Magnetization steps of spins 3/2 on an 11-site fragment of the simple cubic lattice

All 11 sites have spin s = 3/2. H = Σ J Sᵢ·Sⱼ over 14 bonds:
J = 1 on 1–2, 1–6, 2–7, 3–4, 3–5, 4–6, 5–6, 5–10, 6–7, 6–8, 6–11, 7–9, 8–9, 10–11
Bound the lowest energy E(S) of each total spin. With M the total Sᶻ, which M are provably the ground state's in H − hM?

Bounds on E(S) are rounded outwards (lower ones down, upper ones up), and the largest ε is rounded up. Gaps, steps and percentages come from the printed numbers.

The polarized state has E(33/2) = 14×2.25 = 31.5. A magnon Σ uᵢS⁻ᵢ lowers this by ε if εuᵢ = Σⱼ J sⱼ(uᵢ − uⱼ). Here Σⱼ J sⱼ is 3 on {1,2,3,4,8,9,10,11}, 4.5 on {5,7} and 9 on {6}, which leads to ε(ε − 3/2)²(ε − 9/2)²(ε³ − (21/2)ε² + (117/4)ε − 135/8)(ε³ − (39/2)ε² + (441/4)ε − 1485/8) = 0. The largest ε is the top root of ε³ − (39/2)ε² + (441/4)ε − 1485/8, just under 11.0308. With each spin split into 2s spins 1/2, magnons are bosons whose hard cores and SᶻSᶻ repulsion (J > 0) only raise the energy, so E(33/2 − k) ≥ 31.5 − 11.0308k, and ε is the saturation field.

For S = 27/2, split H − 8.1M into solvable pieces, whose minima add up to a lower bound. S(A) sums the spins on the sites A, and a ⊗ b → c gives the sizes of two spins and of their sum. M′ is a piece's own M:
  S₁·S₂ − 3M′ is least at 3/2 ⊗ 3/2 → 2: −0.75 − 3×2 = −6.75; likewise S₃·S₄, S₈·S₉ and S₁₀·S₁₁
  S₅·S(3,10) − 4.5M′ is least at 3/2 ⊗ 3 → 7/2: 0 − 4.5×(7/2) = −15.75; likewise S₇·S(2,9)
  0.3 S₆·S(5,7) − 0.8M′ is least at 3/2 ⊗ 3 → 5/2: 0.3×(−3.5) − 0.8×(5/2) = −3.05
  0.15 S₆·S(1,5,7) − 0.6M′ is least at 3/2 ⊗ 9/2 → 3: 0.15×(−8.25) − 0.6×3 = −3.0375; likewise S₆·S(4,5,7), S₆·S(5,7,8) and S₆·S(5,7,11)
  0.1 S₆·S(1,5,8) − 0.4M′ is least at 3/2 ⊗ 9/2 → 3: 0.1×(−8.25) − 0.4×3 = −2.025; likewise S₆·S(4,7,11)
  0.75 S₆·S(1,4,8,11) − 4.1M′ is least at 3/2 ⊗ 6 → 9/2: 0.75×(−10.5) − 4.1×(9/2) = −26.325
Bonds in several pieces get their full J: 0.75 + 0.15 + 0.1 = 1 on 1–6; 0.3 + 4×0.15 + 0.1 = 1 on 5–6 (and bonds equivalent by symmetry). The pieces' fields total 4.1 + 3 + 0.6 + 0.4 = 8.1 on 1, 4, 8, 11; 4.5 + 3 = 7.5 on 2, 3, 9, 10; 4.5 + 0.8 + 4×0.6 + 0.4 = 8.1 on 5, 7; 4.1 + 0.8 + 4×0.6 + 2×0.4 = 8.1 on 6. The field missing on single spins costs at most 4×0.6×(3/2) = 3.6. The sum is −4×6.75 − 2×15.75 − 3.05 − 4×3.0375 − 2×2.025 − 26.325 − 3.6 = −107.675, so at M = S, E(S) ≥ −107.675 + 8.1S.

A moment bound minimizes ⟨H⟩ requiring only ⟨O†O⟩ ≥ 0 for spin polynomials O of a given degree (at degree 3, scalars and vectors on connected sites), and that S² acts as S(S+1) in the moments used. From degree 2 it also uses two facts about a sector's lowest state: ⟨[H, Sᵢ·Sⱼ×Sₖ]⟩ = 0, and ⟨[O, [H, O]]⟩ ≥ 0 for O = Σ c Sᵢ·Sⱼ. At S = 27/2 the sizes are 15 (<0.1 s), 298 (0.3 s) and 982 (2 s) moments. Certified bounds on E(S), with the pieces retuned for each S:
S | multiplets | magnons ≥ | pieces ≥ | degree 1 ≥ | degree 2 ≥ | degree 3 ≥ | trial ≤
31/2 | 10 | 20.469 | 20.200 | −3.820 | 20.441 | 20.469 | 20.470
29/2 | 55 | 9.438 | 10.202 | −10.343 | 10.550 | 10.612 | 10.615
27/2 | 220 | −1.593 | 1.714 | −16.253 | 1.974 | 2.062 | 2.066
25/2 | 704 | −12.624 | −5.762 | −21.624 | −4.050 | −3.781 | −3.732
23/2 | 1892 | −23.654 | −12.553 | −26.501 | −9.400 | −9.082 | −9.003
21/2 | 4400 | −34.685 | −18.400 | −30.915 | −14.194 | −13.836 | −13.739
19/2 | 9020 | −45.716 | −23.324 | −34.890 | −18.483 | −18.105 | −18.002
17/2 | 16,500 | −56.747 | −27.400 | −38.446 | −22.303 | −21.922 | −21.814
15/2 | 27,148 | −67.778 | −31.252 | −41.595 | −25.681 | −25.312 | −25.203
13/2 | 40,348 | −78.808 | −34.031 | −44.351 | −28.636 | −28.291 | −28.186
11/2 | 54,220 | −89.839 | −36.500 | −46.723 | −31.182 | −30.873 | −30.775
9/2 | 65,680 | −100.870 | −38.397 | −48.719 | −33.328 | −33.063 | −32.977
7/2 | 71,060 | −111.901 | −39.000 | −50.344 | −35.076 | −34.865 | −34.795
5/2 | 67,232 | −122.932 | −39.000 | −51.603 | −36.426 | −36.275 | −36.226
3/2 | 52,844 | −133.962 | −39.000 | −52.501 | −37.332 | −37.269 | −37.265
1/2 | 29,150 | −144.993 | −39.000 | −49.288 | −35.155 | −35.042 | −35.023

Relative to the spectrum's width, about 31.5 + 37.265 = 68.765, the worst gaps to the trial energies are 160% for magnons (at S = 1/2), 8.8% for pieces (at S = 15/2), 35% for degree 1 (at S = 31/2), 0.71% for degree 2 (at S = 17/2) and 0.16% for degree 3 (at S = 15/2).

M = S is lowest wherever its trial energy − hS is below the lower bound − hS′ of every other spin S′. That proves these steps below saturation:
  M = 3/2 between h = 0 and −36.275 + 37.265 = 0.99
  M = 5/2 between h = −36.226 + 37.269 = 1.043 and −34.865 + 36.226 = 1.361
  M = 7/2 between h = −34.795 + 36.275 = 1.48 and −33.063 + 34.795 = 1.732
  M = 9/2 between h = −32.977 + 34.865 = 1.888 and −30.873 + 32.977 = 2.104
  M = 11/2 between h = −30.775 + 33.063 = 2.288 and −28.291 + 30.775 = 2.484
  M = 13/2 between h = −28.186 + 30.873 = 2.687 and −25.312 + 28.186 = 2.874
  M = 15/2 between h = −25.203 + 28.291 = 3.088 and −21.922 + 25.203 = 3.281
  M = 17/2 between h = −21.814 + 25.312 = 3.498 and −18.105 + 21.814 = 3.709
  M = 19/2 between h = −18.002 + 21.922 = 3.92 and −13.836 + 18.002 = 4.166
  M = 21/2 between h = −13.739 + 18.105 = 4.366 and −9.082 + 13.739 = 4.657
  M = 23/2 between h = −9.003 + 13.836 = 4.833 and −3.781 + 9.003 = 5.222
  M = 25/2 between h = −3.732 + 9.082 = 5.35 and 2.062 + 3.732 = 5.794
  M = 27/2 between h = 2.066 + 3.781 = 5.847 and 10.612 − 2.066 = 8.546
  M = 29/2 between h = 10.615 − 2.062 = 8.553 and 20.469 − 10.615 = 9.854
  M = 31/2 between h = 20.47 − 10.612 = 9.858 and 31.5 − 20.47 = 11.03
The widest of these, at 9/11 of the full M, spans 24% of the saturation field. With the upper and lower bounds swapped, the same test shows that S = 1/2 is never lowest at any h ≥ 0. The graph is bipartite, so Lieb–Mattis gives S = 3/2 at h = 0 without any numerics.